Blume–Capel model on the hexagonal lattice of chains, with J₁, J₂, J₃, J₄ and D

The infinite hexagonal lattice of chains consists of the integer points (x, y, z), with metric R² = 3x² + 3xy + 3y² + 2z². Each site has a spin S = 0 or ±1, and H = Σ J SᵢSⱼ + Σ D Sᵢ², counting each pair once, with couplings labelled by symmetry class.

class | R² | example | pairs per site
1 | 2 | (0,0,0) to (0,0,1) | 1
2 | 3 | (0,0,0) to (1,0,0) | 3
3 | 5 | (0,0,0) to (1,0,1) | 6
4 | 8 | (0,0,0) to (0,0,2) | 1

Bound the ground-state energy per site, E₀, for (J₁, J₂, J₃, J₄, D) = (4, 1, −2, 1, 4), (12, −3, −6, 13, 19), (12, 7, −7, 6, 5) and (20, 18, 15, 12, −5).

With spatial averages Q = ⟨S²⟩ and C = ⟨SᵢSⱼ⟩, the energy per site is E = J₁C₁ + 3J₂C₂ + 6J₃C₃ + J₄C₄ + DQ. An inequality that holds in every state of a small cluster can be averaged over all the cluster's symmetry images. That makes it a linear constraint on these moments in any configuration, periodic or not. Below, a, b, c, … are the values on a cluster's sites, in order, and brackets give the classes of their pairs. Each step adds a constraint that the last optimum violates, and minimizes E again. The steps were picked from a wider search, with the final certificate known.

For (4, 1, −2, 1, 4), E = 4Q + 4C₁ + 3C₂ − 12C₃ + C₄. Term by term, E ≥ −20 at the moments (Q, C₁, C₂, C₃, C₄) = (0, −1, −1, 1, −1).
On the pair a (0,0,0), b (1,0,1) [in class 3], the integer N = a−b has ⟨N⟩ = 0 and ⟨N²⟩ = 2Q − 2C₃, so N(N−1) ≥ 0 gives L₁ = Q − C₃ ≥ 0. It was −1 at the last optimum; now linear programming gives E ≥ −16 at (1, −1, −1, 1, −1).
On the triangle a (0,0,0), b (0,1,0), c (1,0,1) [ab in class 2; ac, bc in 3], (a+b−2c)(a+b−2c−1) ≥ 0 gives L₂ = 3Q + C₂ − 4C₃ ≥ 0. It was −2; now E ≥ −10 at (1, −1, −1, 1/2, −1).
On (0,0,0), (0,0,1), (0,0,2) [ab, bc in 1; ac in 4], a² + 2b² + c² + 3ab + 2ac + 3bc ≥ 0 in all 3³ states, so L₃ = 2Q + 3C₁ + C₄ ≥ 0. It was −2; now E ≥ −8 at (1, −1, −1, 1/2, 1).
On the sites of L₂, ab − ac − bc ≥ −1 in all 3³ states, so L₄ = 1 + C₂ − 2C₃ ≥ 0. It was −1, but (1, −1, 1, 1, 1) still reaches −8.
On the rectangle a (0,0,0), b (1,0,0), c (0,0,1), d (1,0,1) [ac, bd in 1; ab, cd in 2; ad, bc in 3], N = a−b+c−d has ⟨N⟩ = 0 and ⟨N²⟩ = 4Q + 4C₁ − 4C₂ − 4C₃, so N(N−1) ≥ 0 gives L₅ = Q + C₁ − C₂ − C₃ ≥ 0. It was −2; now E ≥ −122/25 at (17/25, −3/25, 1/25, 13/25, −1).
On (0,0,0), (0,0,2) [in class 4], a² + b² + 2ab ≥ 0 in all 3² states, so L₆ = Q + C₄ ≥ 0. It was −8/25; now E ≥ −110/23 at (15/23, −5/23, −1/23, 11/23, −15/23).
On a (0,0,−1), b (0,0,0), c (1,0,0), d (0,1,0), e (0,0,1) [ab, be in 1; bc, bd, cd in 2; ac, ad, ce, de in 3; ae in 4], N = 2a+b−2c−2d+e has ⟨N⟩ = 0 and ⟨N²⟩ = 14Q + 6C₁ − 24C₃ + 4C₄, so N(N−1) ≥ 0 gives L₇ = 7Q + 3C₁ − 12C₃ + 2C₄ ≥ 0. It was −72/23; now E ≥ −74/17 at (9/17, −11/17, −7/17, 5/17, 15/17).
On the sites of L₆, (a−b)(a−b−1) ≥ 0 gives L₈ = Q − C₄ ≥ 0. It was −6/17; now E ≥ −13/3 at (2/3, −2/3, −1/3, 1/3, 2/3).
The certificate is E + 13/3 = (13/18)L₃ + (13/3)L₄ + (4/3)L₅ + (1/6)L₇ + (1/18)L₈, in which no term is negative. From above, a search of periodic cells suggests S = −1 where 2x − 2y + 3z ≡ 0, 1 mod 6; S = +1 for 3, 4; otherwise S = 0 (6-site cell). Per cell SᵢSⱼ sums to −4 over 6, −6 over 18, 12 over 36 and 4 over 6 pairs, which matches the optimum, so E₀ = −13/3.
Relative to the ordering energy (a uniformly random configuration’s energy minus this one’s), 8/3 + 13/3 = 7, the gap went 224%, 167%, 81%, 52%, 52%, 7.8%, 6.4%, 0.28%, 0, and dropping one constraint reopens it to 14% (L₃), 52% (L₄), 9.5% (L₅), 6.4% (L₇) or 0.28% (L₈). For general couplings the multipliers are (5J₁ + 12J₂ + 12J₃ + J₄ + D)/18 on L₃, (2J₁ + 3J₂ − 6J₃ − 2J₄ − 2D)/3 on L₄, (2J₁ − 6J₂ − 6J₃ − 2J₄ − 2D)/3 on L₅, (J₄ + D − J₁)/6 on L₇ and (12J₂ + 12J₃ + 7D − J₁ − 11J₄)/18 on L₈. Varying J₂ alone, the proof holds for 11/12 ≤ J₂ ≤ 5/3.

For (12, −3, −6, 13, 19), E = 19Q + 12C₁ − 9C₂ − 36C₃ + 13C₄. With L₁ to L₈, E ≥ −49/3 at (1, 5/9, 1, 5/9, −1).
On (0,0,0), (1,0,1), (0,0,2) [ab, bc in 3; ac in 4], −ab + ac − bc ≥ −1 in all 3³ states, so L₉ = 1 − 2C₃ + C₄ ≥ 0. It was −10/9; now E ≥ −39/5 at (3/5, −1/5, 1/5, 1/5, −3/5).
On a (0,0,−1), b (0,0,0), c (1,0,0), d (0,0,1) [ab, bd in 1; bc in 2; ac, cd in 3; ad in 4], a² + c² + d² + ab − 2ac + 2ad − bc + bd − 2cd ≥ 0 in all 3⁴ states, so L₁₀ = 3Q + 2C₁ − C₂ − 4C₃ + 2C₄ ≥ 0. It was −4/5; now E ≥ −7 at (1/3, 1, 1, 1/3, −1/3).
On (0,0,0), (1,0,0) [in class 2], (a−b)(a−b−1) ≥ 0 gives L₁₁ = Q − C₂ ≥ 0. It was −2/3; now E ≥ −19/3 at (7/12, 5/12, 7/12, 5/12, −1/6).
On a (0,0,−1), b (0,0,0), c (1,0,0), d (0,1,0), e (0,0,1), add these lines, whose means follow the arrows:
  a² + c² + d² + e² → 4Q
  ab + be → 2C₁
  2cd − (bc + bd) → 0, in class 2
  −2(ac + ad + ce + de) → −8C₃
  2ae → 2C₄
Over 3⁵ states the least sum is 0, so L₁₂ = 2Q + C₁ − 4C₃ + C₄ ≥ 0. It was −1/4; now E ≥ −17/3 at (2/3, 1/3, 2/3, 1/3, −1/3).
The certificate is E + 17/3 = (14/3)L₅ + (17/3)L₉ + (7/3)L₁₀ + 2L₁₁ + (8/3)L₁₂. Take S = −1 where z ≡ 0, 1 mod 6; S = +1 for 3, 4; otherwise S = 0 (6-site cell). Per cell SᵢSⱼ sums to 2 over 6, 12 over 18, 12 over 36 and −2 over 6 pairs, which matches the optimum, so E₀ = −17/3.
Relative to the ordering energy, 38/3 + 17/3 = 55/3, the gap went 58%, 12%, 7.3%, 3.6%, 0, and dropping one constraint reopens it to 13% (L₅), 18% (L₉), 5.1% (L₁₀), 7.3% (L₁₁) or 3.6% (L₁₂). As C₄ = −1/3 − (2/3)L₅ + (1/3)L₉ + (2/3)L₁₀ − (2/3)L₁₂, any configuration within ε of E₀ has −1/3 − (1/4)ε ≤ C₄ ≤ −1/3 + (2/7)ε.

For (12, 7, −7, 6, 5), E = 5Q + 12C₁ + 21C₂ − 42C₃ + 6C₄. With L₁ to L₁₂, E ≥ −26 at (1, −1/3, −1, 0, −1).
On the sites of L₃, ab + ac + bc ≥ −1 in all 3³ states, so L₁₃ = 1 + 2C₁ + C₄ ≥ 0. It was −2/3; now E ≥ −24 at (3/5, −1/5, −1, 0, −3/5).
On (0,0,0), (1,0,0), (0,1,0) [all pairs in class 2], ab + ac + bc ≥ −1 in all 3³ states, so L₁₄ = 1 + 3C₂ ≥ 0. It was −2; now E ≥ −137/6 at (5/6, −2/3, −1/3, 1/3, 1/3).
The certificate is E + 137/6 = (5/4)L₃ + (37/2)L₄ + (5/4)L₁₂ + (7/2)L₁₃ + (5/6)L₁₄. Take S = 0 where 4x − 4y − z ≡ 0, 6 mod 12; S = −1 for 1, 3, 5, 8, 10; otherwise S = +1 (12-site cell). Per cell SᵢSⱼ sums to −8 over 12, −12 over 36, 24 over 72 and 4 over 12 pairs, which matches the optimum, so E₀ = −137/6.
Relative to the ordering energy, 10/3 + 137/6 = 157/6, the gap went 12%, 4.5%, 0, and dropping one constraint reopens it to 1.1% (L₃), 22% (L₄), 1.1% (L₁₂), 4.5% (L₁₃) or 4.5% (L₁₄). The simpler choice of S = −1 where y + z ≡ 0 mod 2; otherwise S = +1 (2-site cell) has moments (1, −1, −1/3, 1/3, 1), so the certificate's nonzero term is L₁₂ = 2/3, and it lies (5/4)·(2/3) = 5/6 above the lower bound.

For (20, 18, 15, 12, −5), E = −5Q + 20C₁ + 54C₂ + 90C₃ + 12C₄. With L₁ to L₁₄, E ≥ −125 at (1, 0, −1/3, −1, −1).
On the sites of L₂, ab + ac + bc ≥ −1 in all 3³ states, so L₁₅ = 1 + C₂ + 2C₃ ≥ 0. It was −4/3; now E ≥ −65 at (1, 0, −1/3, −1/3, −1).
On the sites of L₉, ab + ac + bc ≥ −1 in all 3³ states, so L₁₆ = 1 + 2C₃ + C₄ ≥ 0. It was −2/3; now E ≥ −191/3 at (1, −1/3, −1/3, −1/3, −1/3).
On a (0,0,0), b (1,0,0), c (0,1,0), d (0,0,1), e (1,0,1), add:
  ad + be → 2C₁
  ab + ac + bc + de → 4C₂
  ae + bd + cd + ce → 4C₃
Over 3⁵ states the least sum is −2, so L₁₇ = 1 + C₁ + 2C₂ + 2C₃ ≥ 0. It was −2/3; now E ≥ −151/3 at (1, 1/3, −1/3, −1/3, −1/3).
The certificate is E + 151/3 = (1/3)L₁₄ + 13L₁₅ + 12L₁₆ + 20L₁₇ + 5(1 − Q). Take S = −1 where 2x − 2y − z ≡ 0, 1, 2 mod 6; otherwise S = +1 (6-site cell). Per cell SᵢSⱼ sums to 2 over 6, −6 over 18, −12 over 36 and −2 over 6 pairs, which matches the optimum, so E₀ = −151/3.
Relative to the ordering energy, −10/3 + 151/3 = 47, the gap went 159%, 31%, 28%, 0, and dropping one constraint reopens it to 1.4% (L₁₄), 27% (L₁₅), 25% (L₁₆) or 28% (L₁₇). For general couplings the multipliers are (3J₂ + J₄ − J₁ − 3J₃)/3 on L₁₄, 3J₃ − J₁ − J₄ on L₁₅, J₄ on L₁₆, J₁ on L₁₇ and −D on (1 − Q). Varying J₄ alone, the proof holds for 11 ≤ J₄ ≤ 25. Below 11 the structure is beaten by S = −1 where z ≡ 0 mod 2; otherwise S = +1 (2-site cell), with moments (1, −1, 1, −1, 1).

The searches whose results were kept took 0.8 s.